Testing second-order perturbation theory for a quadratic-plus-quartic potential in two dimensions

(a) A particle in two dimensions has H = −∇² + V with V = r⁴/20 − r² (ħ²/2m = 1). E₀ is its lowest energy. Let C be the energy through second order in P = r⁴/20 − 2r². First order is too high and the second-order term is negative, which suggests E₀ ≥ C. Prove or refute this.
(b) E₀ is its lowest energy with angular momentum ℓ = 1. The rest is as in (a).
(c) E₀ is its lowest energy with angular momentum ℓ = 2. The rest is as in (a).

Bounds are rounded outwards (lower ones down, upper ones up), and in the proof C is rounded towards E₀. Gaps and percentages come from the rounded numbers as printed.

(a) The ground state has no node, so work among radial states. Here ∇²ψ = ψ″ + ψ′/r, with weight r.

Without P the state is φ = e^(−r²/2), at energy 2. Averaging over the normalized φ², ⟨rⁿ⁺²⟩/⟨rⁿ⟩ = (n + 2)/2, so ⟨r²⟩ = 1, ⟨r⁴⟩ = 2, ⟨r⁶⟩ = 6 and ⟨r⁸⟩ = 24. Then the first order is ⟨r⁴/20 − 2r²⟩ = 1/10 − 2 = −19/10. The correction gφ solves −∇²g + 2rg′ = −r⁴/20 + 2r² − 19/10, and matching powers gives g = 19r²/40 − r⁴/160. The second order is
  ⟨g(P + 19/10)⟩ = ⟨−r⁸/3200 + 29r⁶/800 − 1539r⁴/1600 + 361r²/400⟩ = −3/400 + 87/400 − 1539/800 + 361/400 = −649/800
so C = 2 − 19/10 − 649/800 = −569/800 > −0.712.

Take ψ = φ = r^(16/3) e^(−r²/3), so that ψ′/φ = 16/(3r) − 2r/3. Averaging over the normalized φ², ⟨rⁿ⁺²⟩/⟨rⁿ⟩ = (3n + 38)/4, so ⟨1/r²⟩ = 1/8, ⟨r²⟩ = 19/2 and ⟨r⁴⟩ = 209/2. Then
  kinetic = ⟨4r²/9 − 64/9 + 256/(9r²)⟩ = 38/9 − 64/9 + 32/9 = 2/3
  potential = ⟨r⁴/20 − r²⟩ = 209/40 − 19/2 = −171/40
and E₀ ≤ 2/3 − 171/40 = −433/120 < −3.608. That is less than C, so the claim is false.

A valid lower bound. For real W(r), integrating ‖ψ′ + Wψ‖² by parts gives H = A†A + U, with A = d/dr + W and U = V + div W − W², where div W = W′ + W/r (it is enough to treat ψ that vanish near r = 0). As A†A ≥ 0, E₀ ≥ inf U, and a number lies under U if the difference can be written with no negative term. With W = br² + ar, U = (1/20 − b²)r⁴ − 2abr³ − (a² + 1)r² + 3br + 2a, and inf U is largest near a = −0.595 and b = 0.224. For W = r²/5 − r/2,
  div W = 3r/5 − 1 and W² = r⁴/25 − r³/5 + r²/4
  U = r⁴/100 + r³/5 − 5r²/4 + 3r/5 − 1
  U + 13/3 = r⁴/100 + r³/5 − 5r²/4 + 3r/5 + 10/3 = r(r − 13/4)²(r/100 + 53/200) + (587/1600)(r − 3)² + 7r/3200 + 151/4800 ≥ 0
so E₀ ≥ −13/3 > −4.334.

So −4.334 ≤ E₀ ≤ −3.608, a gap of 55% of the zero-point energy (1.32). Numerically (uncertified) E₀ ≈ −3.6752. On the same scale the lower bound misses it by 50%, and the upper by 5.1%. C ≈ −0.7113 lies above the numerical E₀ by 225% of that scale.

(b) Writing ψ = re^(iθ)f(r) makes f a radial function in 4 dimensions, with ∇²f = f″ + 3f′/r and weight r³.

Without P the state is φ = e^(−r²/2), at energy 4. Averaging over the normalized φ², ⟨rⁿ⁺²⟩/⟨rⁿ⟩ = (n + 4)/2, so ⟨r²⟩ = 2, ⟨r⁴⟩ = 6, ⟨r⁶⟩ = 24 and ⟨r⁸⟩ = 120. Then the first order is ⟨r⁴/20 − 2r²⟩ = 3/10 − 4 = −37/10. The correction gφ solves −∇²g + 2rg′ = −r⁴/20 + 2r² − 37/10, and matching powers gives g = 37r²/80 − r⁴/160. The second order is
  ⟨g(P + 37/10)⟩ = ⟨−r⁸/3200 + 57r⁶/1600 − 1517r⁴/1600 + 1369r²/800⟩ = −3/80 + 171/200 − 4551/800 + 1369/400 = −1159/800
so C = 4 − 37/10 − 1159/800 = −919/800 > −1.15.

Take f = φ = r^(13/3) e^(−r²/3), so that f′/φ = 13/(3r) − 2r/3. Averaging over the normalized φ², ⟨rⁿ⁺²⟩/⟨rⁿ⟩ = (3n + 38)/4, so ⟨1/r²⟩ = 1/8, ⟨r²⟩ = 19/2 and ⟨r⁴⟩ = 209/2. Then
  kinetic = ⟨4r²/9 − 52/9 + 169/(9r²)⟩ = 38/9 − 52/9 + 169/72 = 19/24
  potential = ⟨r⁴/20 − r²⟩ = 209/40 − 19/2 = −171/40
and E₀ ≤ 19/24 − 171/40 = −209/60 < −3.48. That is less than C, so the claim is false.

A valid lower bound. For real W(r), integrating ‖f′ + Wf‖² by parts gives H = A†A + U, with A = d/dr + W and U = V + div W − W², where div W = W′ + 3W/r (it is enough to treat f that vanish near r = 0). With W = br² + ar, U = (1/20 − b²)r⁴ − 2abr³ − (a² + 1)r² + 5br + 4a, and inf U is largest near a = −0.510 and b = 0.224. For W = 7r²/32 − r/2,
  div W = 35r/32 − 2 and W² = 49r⁴/1024 − 7r³/32 + r²/4
  U = 11r⁴/5120 + 7r³/32 − 5r²/4 + 35r/32 − 2
  U + 79/20 = r(r − 16/5)²(11r/5120 + 93/400) + (27/125)(r − 3)² + 179r/20000 + 3/500 ≥ 0
so E₀ ≥ −79/20 = −3.95.

So −3.95 ≤ E₀ ≤ −3.48, a gap of 32% of the height above the bottom of the well (1.46). Numerically (uncertified) E₀ ≈ −3.539. On the same scale the lower bound misses it by 28%, and the upper by 4.0%. C ≈ −1.149 lies above the numerical E₀ by 164% of that scale.

(c) Writing ψ = r²e^(2iθ)f(r) makes f a radial function in 6 dimensions, with ∇²f = f″ + 5f′/r and weight r⁵.

Without P the state is φ = e^(−r²/2), at energy 6. Averaging over the normalized φ², ⟨rⁿ⁺²⟩/⟨rⁿ⟩ = (n + 6)/2, so ⟨r²⟩ = 3, ⟨r⁴⟩ = 12, ⟨r⁶⟩ = 60 and ⟨r⁸⟩ = 360. Then the first order is ⟨r⁴/20 − 2r²⟩ = 3/5 − 6 = −27/5. The correction gφ solves −∇²g + 2rg′ = −r⁴/20 + 2r² − 27/5, and matching powers gives g = 9r²/20 − r⁴/160. The second order is
  ⟨g(P + 27/5)⟩ = ⟨−r⁸/3200 + 7r⁶/200 − 747r⁴/800 + 243r²/100⟩ = −9/80 + 21/10 − 2241/200 + 729/100 = −771/400
so C = 6 − 27/5 − 771/400 = −531/400 > −1.33.

Take f = φ = r^(11/3) e^(−r²/3), so that f′/φ = 11/(3r) − 2r/3. Averaging over the normalized φ², ⟨rⁿ⁺²⟩/⟨rⁿ⟩ = (3n + 40)/4, so ⟨1/r²⟩ = 2/17, ⟨r²⟩ = 10 and ⟨r⁴⟩ = 115. Then
  kinetic = ⟨4r²/9 − 44/9 + 121/(9r²)⟩ = 40/9 − 44/9 + 242/153 = 58/51
  potential = ⟨r⁴/20 − r²⟩ = 23/4 − 10 = −17/4
and E₀ ≤ 58/51 − 17/4 = −635/204 < −3.11. That is less than C, so the claim is false.

A valid lower bound. For real W(r), integrating ‖f′ + Wf‖² by parts gives H = A†A + U, with A = d/dr + W and U = V + div W − W², where div W = W′ + 5W/r (it is enough to treat f that vanish near r = 0). With W = br² + ar, U = (1/20 − b²)r⁴ − 2abr³ − (a² + 1)r² + 7br + 6a, and inf U is largest near a = −0.438 and b = 0.224. For W = 13r²/60 − 2r/5,
  div W = 91r/60 − 12/5 and W² = 169r⁴/3600 − 13r³/75 + 4r²/25
  U = 11r⁴/3600 + 13r³/75 − 29r²/25 + 91r/60 − 12/5
  U + 55/16 = (r − 10/3)²(11r²/3600 + 523r/2700 + 227/4050) + (67/1620)(r − 19/6)² ≥ 0
so E₀ ≥ −55/16 > −3.44.

So −3.44 ≤ E₀ ≤ −3.11, a gap of 18% of the height above the bottom of the well (1.84). Numerically (uncertified) E₀ ≈ −3.165. On the same scale the lower bound misses it by 15%, and the upper by 3.0%. C ≈ −1.328 lies above the numerical E₀ by 99.8% of that scale.